Extending a lower bound as orbitals are added: two C–H σ bonds and one lone pair of the methyl anion with the three bonds at C each 24° out of plane

The methyl anion (CH₃⁻, SMILES [CH3-]), with the three bonds at C each 24° out of plane. Bond lengths in Å: C–H3, C–H4 1.15. We keep 6 electrons in 5 localized RHF/6-31G orbitals, and freeze the other 4. Filled in the mean field: 1 = σ(C–H3), 2 = σ(C–H4), 3 = sp(C). Empty: 4 = σ*(C–H4), 5 = σ*(C–H3).

Let a_p and b_p remove an up and a down electron from orbital p, and E_pq = a_p†a_q + b_p†b_q. Then H = Σ h_pq E_pq + ½ Σ (pq|rs) (E_pq E_rs − δ_qr E_ps) is defined by these rounded integrals, with h_pq = h_qp and (pq|rs) = (qp|rs) = (rs|pq). Any others are set to zero. That can drop small repulsion integrals, apart from their mean field, which we add to h. With that and the rounding, this H is only a model of the active space. Energies are in millihartree.
h11 = −2468, h22 = −2468, h33 = −2186, h44 = −1798, h55 = −1798, h12 = −157, h13 = −121, h14 = −33, h15 = −315, h23 = −121, h24 = −315, h25 = −33, h34 = −22, h35 = −22, h45 = −15
(11|11) = 641, (11|22) = 371, (11|33) = 404, (11|44) = 401, (11|55) = 603, (22|22) = 641, (22|33) = 404, (22|44) = 603, (22|55) = 401, (33|33) = 592, (33|44) = 445, (33|55) = 445, (44|44) = 617, (44|55) = 439, (55|55) = 617
(12|12) = 15, (13|13) = 24, (14|14) = 20, (15|15) = 153, (23|23) = 24, (24|24) = 153, (25|25) = 20, (34|34) = 32, (35|35) = 32, (45|45) = 24
(11|12) = 21, (11|13) = 14, (11|15) = −19, (11|24) = 84, (11|25) = 32, (11|34) = −19, (11|35) = 37, (11|45) = 10, (22|12) = 21, (22|14) = 32, (22|15) = 84, (22|23) = 14, (22|24) = −19, (22|34) = 37, (22|35) = −19, (22|45) = 10, (33|13) = 29, (33|14) = −10, (33|15) = 101, (33|23) = 29, (33|24) = 101, (33|25) = −10, (33|45) = −26, (44|12) = 16, (44|14) = 23, (44|15) = 102, (44|23) = 11, (44|34) = 26, (44|35) = −11, (55|12) = 16, (55|13) = 11, (55|24) = 102, (55|25) = 23, (55|34) = −11, (55|35) = 26
(12|14) = 14, (12|15) = 10, (12|24) = 10, (12|25) = 14, (12|45) = 14, (13|15) = 15, (13|35) = 21, (14|25) = 13, (14|45) = 19, (15|24) = 40, (23|24) = 15, (23|34) = 21, (25|45) = 19, (34|35) = −12

We have numbered the empty orbitals roughly in order of falling occupation, from a preliminary diagonalization of the whole active space. We begin with orbitals 1 to 4, dropping every term of H that has another, and then bring back orbital 5. H, E₀, the operators and the sums over orbitals always refer to the orbitals kept so far.

E₀ is the lowest energy of this finite-basis H for 6 electrons with total spin 0. ⟨H⟩ is linear in the moments γ_pq = ⟨E_pq⟩ and Γ(pq|rs) = ⟨E_pq E_rs⟩ − δ_qr γ_ps, the spin-free one- and two-electron reduced density matrices (RDMs). As H is real, we can take the state to be real, with γ_pq = γ_qp and Γ(pq|rs) = Γ(rs|pq) = Γ(qp|sr). Minimizing ⟨H⟩ over all values of the moments that meet a chosen set of necessary conditions is a semidefinite program, and gives a lower bound (the variational 2-RDM method, or bootstrap).

Our operators are the excitations E_pq, the triplet excitations M_pq = √6 b_p†a_q, the singlet pairs S_pq = b_q a_p + b_p a_q, the triplet pairs T_pq = √6 a_q a_p, the hole pairs S† and T†, and c_p = √2 a_p and c†. The square roots only clear fractions. Averaging a state over all directions of its spin leaves γ and Γ unchanged, so we always do so, for trial states too. Then γ and Γ determine the averages of our operators' products. Normal ordering gives
⟨E_pq†E_rs⟩ = δ_pr γ_qs + Γ(qp|rs)
⟨M_pq†M_rs⟩ = 3δ_pr γ_qs − Γ(qp|rs) − 2Γ(qs|rp)
⟨S_pq†S_rs⟩ = Γ(pr|qs) + Γ(ps|qr)
⟨T_pq†T_rs⟩ = Γ(pr|qs) − Γ(ps|qr)
For holes, add 2δ_pq w_rs + 2δ_rs w_pq − δ_ps w_rq − δ_rq w_ps to each Γ(pq|rs), where w = δ − γ.

The N-representability conditions that we impose are:
- Sum rules, two for the number of electrons and one for the total spin: Σ γ_pp = 6, Σ_r Γ(pq|rr) = 5γ_pq and Σ_r Γ(pr|rq) = −γ_pq.
- Box bounds: 0 ≤ γ_pp ≤ 2, 0 ≤ Γ(pp|qq) ≤ 4, and any other γ is within ±1 and Γ within ±2.
- ⟨A†A⟩ ≥ 0 for each single operator A above.
- The square O†O has ⟨O†O⟩ ≥ 0 for every real combination O of the operators in a chosen basis, so that their moment matrix ⟨A†B⟩ is positive semidefinite. It has a block for each type of operator, and the constant 1 counts as type E. Complete blocks give the P (S, T), Q (S†, T†) and G (E, M) conditions. With only two holes, as at the start, Q alone would already be exact.

This H is small enough to diagonalize, so we do that first. To make a trial state, we take the main kets of the exact lowest state, and optimize and round their amplitudes. This trial state, which we don't normalize, gives an upper bound. In its kets, pq creates the singlet pair a_p†b_q† + a_q†b_p†, and pp creates a_p†b_p†.
ψ = 500|11 22 33⟩ − 49|11 33 44⟩ − 11|11 22 44⟩ − 5|22 33 44⟩ − 3|11 23 44⟩ − 3|12 33 44⟩
Its energy is U ≈ −7795.777, and its correlation energy, counted from its first ket, is 15.8. The orbitals hold 2.00, 1.98, 2.00 and 0.02 electrons. By the gap we mean U minus the lower bound, and by a gain or loss a rise or fall of the lower bound. We also solve with complete blocks beforehand, and use that bound and E₀ to judge our progress and decide when to stop.

We start with the operators that come nearest to annihilating ψ, those whose ⟨A†A⟩ in ψ is under 0.3 times its average over all states with this number and spin:
Block E: all but the constant, E11, E22, E33, E41, E42 and E43
Block M: all but M41, M42 and M43
Block S: S14, S24, S34, S44
Block S†: all but S44†
Block T: T14, T24, T34
Block c: c4
Block c†: all but c4†
The bound is then −8196.

At each step we look for single operators or small groups that would rule out the current minimizer, and shortlist them, mainly by cheap estimates that use ψ. We try each candidate by solving again, and keep the one that raises the bound most per operator. Those that we show or work through are picked afterwards: the winner, and a sample that favours large gains and violations. Choices are made before rounding, and ties or very near ties are broken arbitrarily. Gains, losses and computed bounds follow from the rounded gaps, so a very small gain or loss shows as zero. Moments, matrix entries, weights and other diagnostics are each rounded from unrounded values, so they can disagree in the last digits, or show as zero when small. Numbers are computed in floating point unless they are called proved. Proved bounds are rounded outwards, and the windows between them come from the printed numbers, as do percentages. By the minimizer we mean the optimal moments, taken near their analytic centre if they aren't unique.

The dual solution is a certificate: it writes ⟨H⟩ as the bound plus nonnegative terms, such as weighted squares. A term's slack is its value in ψ, so the slacks add up to the gap and show where the bound, or ψ, falls short. In a tight certificate, an operator's square can therefore have a large weight only if the operator nearly annihilates ψ. A certificate's split into squares isn't unique, so squares that we quote in different places can come from different splits.

Step 1. The gap is 400. We try 30 candidates, and show 11.
Slack in each block or other part of the certificate, leaving out any that rounds to zero: box bounds 386, single operators 6, E 2, M 2, S 1, S† 2, c† 1.
Terms with most slack, taking at most one from each block: 153(2 + Γ(24|24)) has 276; 32(2 + Γ(34|34)) has 63.
(a) The minimizer has Γ(14|14) = −2 (−0.02 in ψ; coefficient 20 in ⟨H⟩, counting every term with this moment), Γ(24|24) = −2 (−0.19 in ψ; coefficient 153 in ⟨H⟩), γ11 = 2, γ22 = 2, γ44 = 0, Γ(11|11) = 2, Γ(12|12) = 0, Γ(22|22) = 2 and Γ(44|44) = 0. For O = S11† + S22† + S44†,
⟨O†O⟩ = [4 − 4γ11 + 2Γ(11|11)] + [4 − 4γ22 + 2Γ(22|22)] + [4 − 4γ44 + 2Γ(44|44)] + 4Γ(12|12) + 4Γ(14|14) + 4Γ(24|24) = 0.00 + 0.00 + 4.00 + 0.00 − 8.00 − 8.00 = −12.00, against 3.2 in ψ.
Adding S44† would constrain Γ(24|24), Γ(34|34), Γ(14|14), γ14 and 2 more, whose box-bound terms have slack 276 + 63 + 40 + 1 + 1 = 381. It gains 400.
(b) The minimizer has Γ(11|44) = 0 and Γ(14|41) = 0. For O = M14 − 0.6 M41,
⟨O†O⟩ = [3γ44 − 2Γ(11|44) − Γ(14|41)] + 0.36[3γ11 − 2Γ(11|44) − Γ(14|41)] + 3.6Γ(14|14) = 0.00 + 2.16 − 7.20 = −5.04, against 2.1 in ψ.
Adding M41 would constrain Γ(14|14), Γ(14|22), Γ(11|34), γ14 and 2 more, whose box-bound terms have slack 40 + 1 + 1 + 1 + 1 = 44. It gains 46.
(c) The minimizer has Γ(11|24) = −2 (0.00 in ψ; coefficient 168 in ⟨H⟩), Γ(12|41) = 1 (0.00 in ψ; coefficient 28 in ⟨H⟩), Γ(11|22) = 4 and Γ(12|21) = −2. For O = T14 + 0.4 T12,
⟨O†O⟩ = [Γ(11|44) − Γ(14|41)] + 0.16[Γ(11|22) − Γ(12|21)] + 0.8[Γ(11|24) − Γ(12|41)] = 0.00 + 0.96 − 2.40 = −1.44, against 1.0 in ψ.
Adding T12 would constrain Γ(14|22) and Γ(11|24), whose box-bound terms have slack 1 + 1 = 2. It gains 4.
Gains from other candidates: the constant → 6; E22 → 6; E41 → 45; E42 → 286; M42 → 297; S11, S22 and S33 → 393; c1 → 2; c4† → 6.
We keep S44†, which puts a singlet pair into σ*(C–H4). To see why S22† and S44† go together, note that S22†|11 33 44⟩ = S44†|11 22 33⟩. These kets have amplitudes −49 and 500 in ψ, so they cancel in S22† + 0.098 S44†. Its square averages to 0 in ψ, against 0.038 for S22† alone. The new certificate has S44† in the square of S22† + 0.21 S33† + 0.13 S11† + 0.1 S44† + …, with weight 370, and its cross terms with S44† supply all of the coefficient 153 of Γ(24|24) in ⟨H⟩.

With 1 operator added, the gap is 0.022. We stop here, and accept this gap against the 0.020 that complete blocks would leave. We try removing each operator in turn, and drop 19 that add little. We keep these, with a gap of 0.022:
Complete blocks: S†
Block E: E13, E14, E31, E32
Block M: all but M23, M41, M42, M43 and M44

The sum-of-squares certificate for the conditions that we chose, rounded to rational numbers and verified in exact arithmetic, proves E₀ ≥ −7795.800.

With the trial state, we have proved −7795.800 ≤ E₀ ≤ −7795.777, a window of 0.023, or 0.15% of ψ's correlation energy. Our earlier diagonalization gave E₀ ≈ −7795.797, so the lower bound is off by 0.003 and the upper by 0.020.

Now bring back orbital 5, σ*(C–H3). That can lower E₀, so the last lower bound need not hold.

As before, we first diagonalize H, solve with complete blocks, and make a trial state:
ψ = 200|11 22 33⟩ − 19|11 33 44⟩ − 19|22 33 55⟩ − 4|11 22 44⟩ − 4|11 22 55⟩ − 4|15 24 33⟩ + 2|11 22 45⟩ − 2|11 33 55⟩ − 2|14 25 33⟩ − 2|22 33 44⟩ + 2|33 44 55⟩ − |11 23 44⟩ − |12 33 44⟩ − |12 33 55⟩ − |13 22 55⟩
Its energy is U ≈ −7813.755, and its correlation energy, counted from its first ket, is 34. The orbitals hold 1.98, 1.98, 2.00, 0.02 and 0.02 electrons.

With the basis that we have, the bound is −11752.

No operator in the basis acts on the new orbital yet. So for as long as box bounds account for over 30% of the gap, we try whole classes of operators that do, and keep the class that gains most per operator if it closes at least a fifth of the gap. The gap is 3938.
Terms with most slack: 198(2 − Γ(11|15)) has 395; 160(2 − Γ(15|55)) has 319.
The off-diagonal moments that lower the minimizer's energy most, relative to ψ, are γ24 = 1 (0.00 in ψ; coefficient −630 in ⟨H⟩), Γ(15|44) = −2 (0.00 in ψ; coefficient 204 in ⟨H⟩), Γ(15|33) = −2 (0.00 in ψ; coefficient 202 in ⟨H⟩) and Γ(15|22) = −2 (0.00 in ψ; coefficient 168 in ⟨H⟩).
add | gain
E15, E25, E35, E45 | 706
E15, E25, E35, E45, E51, E52, E53, E54, E55 | 1712
E51, E52, E53, E54 | 468
M15, M25, M35, M45 | 2427
M15, M25, M35, M45, M51, M52, M53, M54, M55 | 3884
M51, M52, M53, M54 | 2486
S15, S25, S35, S45, S55 | 869
S15†, S25†, S35†, S45†, S55† | 3185
T15, T25, T35, T45 | 0
T15†, T25†, T35†, T45† | 247
We keep S15†, S25†, S35†, S45† and S55†.

The gap is 753.
Slack by part: box bounds 655, single operators 1, M 4, S† 93.
Terms with most slack: 66(2 − Γ(13|51)) has 132; 54(2 + Γ(15|24)) has 105.
Off the diagonal, the energy is lowered most by Γ(15|44) = −2 (0.00 in ψ; coefficient 204 in ⟨H⟩), Γ(15|42) = −1.95 (0.01 in ψ; coefficient 80 in ⟨H⟩) and Γ(15|24) = −2 (−0.06 in ψ; coefficient 80 in ⟨H⟩).
add | gain
E15, E25, E35, E45 | 189
E15, E25, E35, E45, E51, E52, E53, E54, E55 | 400
E51, E52, E53, E54 | 265
M15, M25, M35, M45 | 579
M15, M25, M35, M45, M51, M52, M53, M54, M55 | 719
M51, M52, M53, M54 | 558
S15, S25, S35, S45, S55 | 50
T15, T25, T35, T45 | 0
T15†, T25†, T35†, T45† | 1
We keep M15, M25, M35 and M45.

The gap is 174.4.
Terms with most slack: 54(2 + Γ(15|24)) has 105; the square of S15† − 0.83 S11† − 0.61 S22† − 0.39 S35† + … with weight 64 has 34.
Off the diagonal, the energy is lowered most by Γ(15|24) = −2 (−0.06 in ψ; coefficient 80 in ⟨H⟩), γ15 = 0.11 (0.00 in ψ; coefficient −630 in ⟨H⟩), Γ(45|45) = −1.89 (0.00 in ψ; coefficient 24 in ⟨H⟩) and Γ(15|44) = −0.09 (0.00 in ψ; coefficient 204 in ⟨H⟩).
add | gain
E15, E25, E35, E45 | 1.0
E15, E25, E35, E45, E51, E52, E53, E54, E55 | 134.7
E51, E52, E53, E54 | 91.9
M51, M52, M53, M54 | 124.9
M51, M52, M53, M54, M55 | 140.3
S15, S25, S35, S45, S55 | 21.3
T15, T25, T35, T45 | 0.0
T15†, T25†, T35†, T45† | 1.8
We keep M51, M52, M53 and M54.

In tables, O combines the new operators, and perhaps some already in the basis, so that its square has a negative average at the minimizer.

Step 1. The gap is 49.5. We try 32 candidates, and show 6.
Terms with most slack: the square of M14 − 0.28 M12 + 0.16 M13 − 0.14 M52 + … with weight 144 has 14; the square of S22† + 0.42 S11† + 0.38 S33† − 0.36 S15† + … with weight 135 has 7.
add | O | ⟨O†O⟩ | in ψ | gain
E24, E51 | E24 + 0.4 E51 | −0.34 | 0.29 | 18.6
E52 | E14 − 0.4 E52 | −0.40 | 0.31 | 13.9
M42, M44 | M15 − M44 + 0.2 M42 | −0.50 | 0.32 | 19.4
M44 | M44 − 0.7 M15 | −0.26 | 0.031 | 15.4
M55 | M55 + 0.7 M15 | −0.26 | 0.031 | 15.4
T12†, T45† | T12† − 0.3 T45† | −0.51 | 0.49 | 14.1
We keep M44, which flips the spin in σ*(C–H4).

Step 2. The gap is 34.1. We try 22 candidates, and show 10.
Terms with most slack: the square of M14 − 0.12 M52 + 0.08 M13 − 0.08 M12 + … with weight 174 has 12; the square of S22† + 0.6 S11† − 0.49 S14† + 0.44 S33† + … with weight 105 has 4.1.
(a) The minimizer has Γ(15|24) = −0.66 (−0.06 in ψ; coefficient 80 in ⟨H⟩). For A = E15, B = E24, C = E42 and D = E51,
⟨A†A⟩ = γ55 + Γ(15|51) = 0.05
⟨A†B⟩ = Γ(15|42) = −0.05, ⟨B†B⟩ = γ44 + Γ(24|42) = 0.04
⟨A†C⟩ = Γ(15|24) = −0.66, ⟨B†C⟩ = Γ(24|24) = −0.28, ⟨C†C⟩ = γ22 + Γ(24|42) = 1.95
⟨A†D⟩ = Γ(15|15) = −0.29, ⟨B†D⟩ = Γ(15|24) = −0.66, ⟨C†D⟩ = Γ(15|42) = −0.05, ⟨D†D⟩ = γ11 + Γ(15|51) = 1.95
So O = A + B + 0.4C + 0.4D has ⟨O†O⟩ = −0.91, against 0.30 in ψ.
Adding E15, E24, E42 and E51 gains 23.6.
(b) The minimizer has Γ(14|25) = 0.60 (0.00 in ψ; coefficient 26 in ⟨H⟩) and Γ(24|24) = −0.28 (−0.19 in ψ; coefficient 153 in ⟨H⟩). For A = M24, B = M42 and C = M51,
⟨A†A⟩ = 3γ44 − 2Γ(22|44) − Γ(24|42) = 0.129
⟨A†B⟩ = −3Γ(24|24) = 0.84, ⟨B†B⟩ = 3γ22 − 2Γ(22|44) − Γ(24|42) = 5.85
⟨A†C⟩ = −2Γ(14|25) − Γ(15|24) = −0.54, ⟨B†C⟩ = −2Γ(12|45) − Γ(15|42) = −0.08, ⟨C†C⟩ = 3γ11 − 2Γ(11|55) − Γ(15|51) = 5.84
So O = A − 0.14B + 0.1C has ⟨O†O⟩ = −0.039, against 0.084 in ψ.
Adding M42 gains 4.0.
Gains from other candidates: E15, E24 and E42 → 16.4; E15, E24 and E51 → 16.3; E15 and E42 → 10.7; E24 and E51 → 10.9; E52 → 3.0; T12 and T45 → 2.7; T14 and T25 → 0.5; T12† and T45† → 3.2.
We keep E15, E24, E42 and E51. Note that E24|11 33 44⟩ = E42|11 22 33⟩. These kets have amplitudes −19 and 200 in ψ, so they cancel in E24 + 0.095 E42. Its square averages to 0.0019 in ψ, against 0.020 for E24 alone. The new certificate has E42 in the square of E24 + 0.75 E15 + 0.15 E42 + 0.13 E51 + …, with weight 116, and its cross terms with E42 supply 26 of the coefficient 80 of Γ(15|24) in ⟨H⟩.

Step 3. The gap is 10.49. We try 27 candidates, and show 8.
Terms with most slack: the square of M45 − 0.94 M54 − 0.83 M22 − 0.68 M11 + … with weight 21 has 2.9; the square of S12† − 0.91 S22† − 0.86 S33† − 0.63 S11† + … with weight 61 has 1.7.
(a) The minimizer has Γ(24|44) = 0.016 (0.000 in ψ; coefficient 0 in ⟨H⟩), Γ(24|24) = −0.23 (−0.19 in ψ; coefficient 153 in ⟨H⟩), Γ(22|22) = 1.97, Γ(22|24) = 0.01, Γ(22|44) = 0.01, Γ(24|42) = 0.00 and Γ(44|44) = 0.021. For O = S44 − 0.8 S24 + 0.1 S22,
⟨O†O⟩ = 2Γ(44|44) + 0.64[Γ(22|44) + Γ(24|42)] + 0.02Γ(22|22) − 3.2Γ(24|44) + 0.4Γ(24|24) − 0.32Γ(22|24) = 0.042 + 0.006 + 0.039 − 0.051 − 0.092 − 0.003 = −0.059, against 0.0044 in ψ.
Adding S22, S24 and S44 gains 1.71.
(b) The minimizer has Γ(24|44) = 0.016 (0.000 in ψ; coefficient 0 in ⟨H⟩) and Γ(24|24) = −0.23 (−0.19 in ψ; coefficient 153 in ⟨H⟩). For A = M24, B = M44 and C = M42,
⟨A†A⟩ = 3γ44 − 2Γ(22|44) − Γ(24|42) = 0.090
⟨A†B⟩ = −3Γ(24|44) = −0.047, ⟨B†B⟩ = 3γ44 − 3Γ(44|44) = 0.038
⟨A†C⟩ = −3Γ(24|24) = 0.70, ⟨B†C⟩ = 3γ24 − 3Γ(24|44) = 0.00, ⟨C†C⟩ = 3γ22 − 2Γ(22|44) − Γ(24|42) = 5.90
So O = A + 0.7B − 0.1C has ⟨O†O⟩ = −0.038, against 0.0031 in ψ.
Adding M42 gains 1.46.
Gains from other candidates: E12 → 0.17; E34 → 0.03; E35 → 0.03; E44 → 0.59; E53 → 0.04; M23 → 0.41.
We keep M42, which moves an electron from σ(C–H4) to σ*(C–H4) and flips its spin. Note that M24|11 33 44⟩ = −M42|11 22 33⟩. These kets have amplitudes −19 and 200 in ψ, so they cancel in M24 − 0.095 M42. Its square averages to 0.00092 in ψ, against 0.055 for M24 alone. The new certificate has M42 in the square of M24 + 0.29 M44 − 0.27 M25 − 0.13 M42 + …, with weight 52, and its cross terms with M42 supply 39 of the coefficient 153 of Γ(24|24) in ⟨H⟩.

Step 4. The gap is 9.03. We try 27 candidates, and show 8.
Slack by part: single operators 0.3, E 0.7, M 5.3, S† 2.7.
(a) The minimizer has Γ(24|24) = −0.225 (−0.19 in ψ; coefficient 153 in ⟨H⟩), Γ(45|45) = −0.006 (0.005 in ψ; coefficient 24 in ⟨H⟩), Γ(44|44) = 0.014 (0.019 in ψ), Γ(22|22) = 1.97, Γ(25|25) = −0.03 and Γ(55|55) = 0.01. For O = S44 + 0.3 S55 + 0.1 S22,
⟨O†O⟩ = 2Γ(44|44) + 0.18Γ(55|55) + 0.02Γ(22|22) + 1.2Γ(45|45) + 0.4Γ(24|24) + 0.12Γ(25|25) = 0.028 + 0.002 + 0.039 − 0.007 − 0.090 − 0.004 = −0.032, against 0.0091 in ψ.
Adding S22, S44 and S55 gains 1.08.
(b) The minimizer has Γ(44|55) = 0.035 (0.002 in ψ). For A = E44, B = E55, C = E11 and D = E22,
⟨A†A⟩ = γ44 + Γ(44|44) = 0.048
⟨A†B⟩ = Γ(44|55) = 0.035, ⟨B†B⟩ = γ55 + Γ(55|55) = 0.047
⟨A†C⟩ = Γ(11|44) = 0.051, ⟨B†C⟩ = Γ(11|55) = 0.007, ⟨C†C⟩ = γ11 + Γ(11|11) = 3.937
⟨A†D⟩ = Γ(22|44) = 0.006, ⟨B†D⟩ = Γ(22|55) = 0.052, ⟨C†D⟩ = Γ(11|22) = 3.896, ⟨D†D⟩ = γ22 + Γ(22|22) = 3.936
So O = A − B − 0.7C + 0.7D has ⟨O†O⟩ = −0.061, against 0.012 in ψ.
Adding E11, E22, E44 and E55 gains 3.11.
Gains from other candidates: E25 → 0.26; E34 → 0.02; E35 → 0.03; M41 → 0.69; S11, S22, S44 and S55 → 2.23; T15† and T24† → 0.16.
We keep E11, E22, E44 and E55. The sum E11 + E55 counts the electrons in σ(C–H3) and σ*(C–H3) together, and that number fluctuates much less than its parts: its variance is 0.0027 in ψ, against 0.037 for E11 alone. The new certificate has E11 in the square of E44 − 0.97 E55 + 0.91 E22 − 0.91 E11 + …, with weight 57.

Step 5. The gap is 5.92. We try 23 candidates, and show 10.
Slack by part: single operators 0.2, E 1.0, M 2.4, S† 2.3.
Terms with most slack: the square of S33† + 0.63 S11† + 0.43 S22† + 0.35 S15† + … with weight 85 has 0.9; the square of M15 + 0.85 M11 + 0.78 M33 + 0.68 M44 + … with weight 12 has 0.7; the square of E15 + 0.89 E24 − 0.21 E22 + 0.2 E55 + … with weight 143 has 0.5.
Off the diagonal, the energy is lowered most by Γ(14|22) = −0.07 (0.00 in ψ; coefficient 64 in ⟨H⟩), Γ(24|24) = −0.206 (−0.188 in ψ; coefficient 153 in ⟨H⟩), Γ(15|24) = −0.092 (−0.059 in ψ; coefficient 80 in ⟨H⟩) and Γ(15|15) = −0.203 (−0.188 in ψ; coefficient 153 in ⟨H⟩).
add | O | ⟨O†O⟩ | in ψ | gain
E12 | E15 − 0.2 E12 − 0.2 E31 + 0.1 E51 + 0.05 E42 | −0.00027 | 0.0019 | 0.05
E12, E54 | E12 + E54 | −0.020 | 0.019 | 0.70
E21 | E44 − 0.9 E11 + 0.9 E22 − 0.9 E55 − 0.4 E21 | −0.0019 | 0.0079 | 0.08
E33 | E24 + 0.7 E15 + 0.14 E42 + 0.12 E51 − 0.11 E11 + 0.11 E33 | −0.00051 | 0.0031 | 0.12
E34 | E34 − 0.6 E11 + 0.6 E22 + 0.6 E44 − 0.6 E55 | −0.023 | 0.0035 | 0.53
E53 | E24 + 0.6 E15 + 0.13 E42 + 0.1 E51 − 0.02 E53 | −0.00078 | 0.0018 | 0.03
M23 | M32 + 0.5 M23 + 0.4 M25 − 0.4 M54 | −0.010 | 0.018 | 0.42
M41 | M24 − 0.4 M25 − 0.1 M42 + 0.03 M41 − 0.03 M51 | −0.0040 | 0.0042 | 0.49
T13†, T23†, T24† | T24† + 0.7 T13† + 0.6 T23† | −0.044 | 0.0013 | 0.41
T13†, T24† | T24† + 0.9 T13† | −0.031 | 0.0013 | 0.06
We keep E34, which moves an electron from σ*(C–H4) to sp(C). Since E34 puts an electron into the nearly full sp(C), it nearly annihilates ψ, and its square averages to only 0.0010 there. The new certificate has E34 in the square of E44 + 0.95 E22 − 0.95 E55 + 0.61 E34 + …, with weight 35, and its cross terms with E34 supply 40 of the coefficient 74 of Γ(22|34) in ⟨H⟩.

Steps 6 and 7, showing only what we keep:
step | gap | add | O | ⟨O†O⟩ | in ψ | gain
6 | 5.39 | E12, E54 | E12 + E54 | −0.021 | 0.019 | 0.73
7 | 4.66 | 1 | E12 + 0.9 E54 + 0.7 E22 + 0.5 E44 − 1.4 | −0.0032 | 0.017 | 0.31

With 27 operators added, the gap is 4.35. We stop here to keep the program small. We try removing each operator in turn, and drop E31, E32 and M34, which add little. The gap is then 4.48.

The sum-of-squares certificate for the conditions that we chose, rounded to rational numbers and verified in exact arithmetic, proves E₀ ≥ −7818.24. These are some of its main squares:
weight | operator | slack
315 | E24 − 0.27 E22 − 0.26 E44 + 0.46 + … | 0.24
215 | E15 − 0.32 E55 − 0.32 E11 + 0.46 + … | 0.38
165 | S22† + 0.18 S23† + 0.16 S24† + 0.1 S44† + … | 0.21
165 | S11† + 0.33 S15† + 0.17 S12† + 0.1 S55† + … | 0.31
22 | M15 + 0.66 M24 − 0.26 M25 − 0.24 M31 + … | 0.13
The sum E22 + E44 counts the electrons in σ(C–H4) and σ*(C–H4) together, and that number fluctuates much less than its parts: its variance is 0.0027 in ψ, against 0.037 for E22 alone.

With the trial state, we have proved −7818.24 ≤ E₀ ≤ −7813.75, a window of 4.49, or 13% of ψ's correlation energy. Our earlier diagonalization gave E₀ ≈ −7813.91, so the lower bound is off by 4.33 and the upper by 0.16.

Here is a summary, with the gaps that complete blocks would leave, alone and with the T1 and T2 conditions (⟨O†O + OO†⟩ ≥ 0 for every cubic O):
orbitals | operators kept | gap | with P, Q and G | with T1 and T2 too
4 | 25 | 0.022 | 0.020 | 0.020
5 | 49 | 4.48 | 1.674 | 0.157